Where the heavier nuclei go in He₂H₂⁵⁺ as an uneven chain

Sites 1–4 are fixed on the z axis at 0, 0.7, 2.1 and 2.8. Arrangement I has He on 1 and 2; II has He on 1 and 3; III has He on 1 and 4; IV has He on 2 and 3. The other sites hold protons. An electron in ℝ³ has H = −½Δ − Σ Zᵢ/rᵢ in atomic units, Zᵢ being the 4 charges and rᵢ its distances to them. How do I, II, III and IV rank by the ground energy E, and by E + U with the nuclear repulsion U?

Bounds are rounded outwards (lower ones down, upper ones up). Differences and the percentage come from the printed bounds.

First, each one's point group, its repulsion, and the upper bound from an atomic orbital exp(−Zᵢrᵢ) on the best site:
I (C∞v): U = 5/0.7 + 2/1.4 + 4/2.1 + 2/2.8 is in [11.1904, 11.1905]. Site 2 feels the potential 2/0.7 + 1/1.4 + 1/2.1 ≈ 4.05, and gives E ≤ −5.62.
II (C∞v): U = 4/0.7 + 2/1.4 + 5/2.1 + 2/2.8 is in [10.2380, 10.2381]. Site 3 feels the potential 1/0.7 + 1/1.4 + 2/2.1 ≈ 3.10, and gives E ≤ −4.87.
III (D∞h): U = 4/0.7 + 1/1.4 + 4/2.1 + 4/2.8 is in [9.7619, 9.7620]. Site 1 feels the potential 1/0.7 + 1/2.1 + 2/2.8 ≈ 2.62, and gives E ≤ −4.40.
IV (D∞h): U = 4/0.7 + 4/1.4 + 4/2.1 + 1/2.8 is in [10.8333, 10.8334]. Site 2 feels the potential 1/0.7 + 2/1.4 + 1/2.1 ≈ 3.33, and gives E ≤ −5.10.

By Lieb's monotonicity theorem, E can't fall if none of the 6 distances shrinks. No matching of equal nuclei does that for any two of I, II, III and IV.

Write E = −k²/2. Relative to −½Δ + k²/2, each k/rᵢ has the eigenvalue 1/n on the nth shell of Sturmians (hydrogen orbitals with exponent k) about its site. Raising these to 1/(N+1) past shell N can only strengthen the attraction, and dropping them only weaken it, so finite matrices enclose E (Birman–Schwinger). The table has these enclosures, and how many of the 6 pairs they order.
N | I | II | III | IV | by E | by E+U | time
2 | [−7.18, −4.99] | [−6.20, −3.77] | [−6.15, −3.55] | [−6.33, −4.11] | 0 | 0 | 90 ms
4 | [−6.38, −5.63] | [−5.29, −4.70] | [−5.08, −4.33] | [−5.60, −5.14] | 4 | 0 | 90 ms
6 | [−6.22, −5.98] | [−5.15, −4.96] | [−4.89, −4.64] | [−5.50, −5.35] | 6 | 3 | 0.1 s
8 | [−6.181, −6.083] | [−5.112, −5.034] | [−4.84, −4.73] | [−5.472, −5.411] | 6 | 5 | 0.1 s
12 | [−6.161, −6.132] | [−5.095, −5.070] | [−4.812, −4.778] | [−5.459, −5.439] | 6 | 6 | 0.3 s

With the best bounds above, the differences in E are IV − I in [0.673, 0.722], II − IV in [0.344, 0.389] and III − II in [0.258, 0.317]. So I < IV < II < III. The widest enclosure is 2.6% of the least difference between I and III, 1.32. The differences in E + U are I − III in [0.045, 0.109], II − I in [0.084, 0.139] and IV − II in [0.206, 0.252]. So III < I < II < IV. I beats II and I beats IV in spite of more repulsion.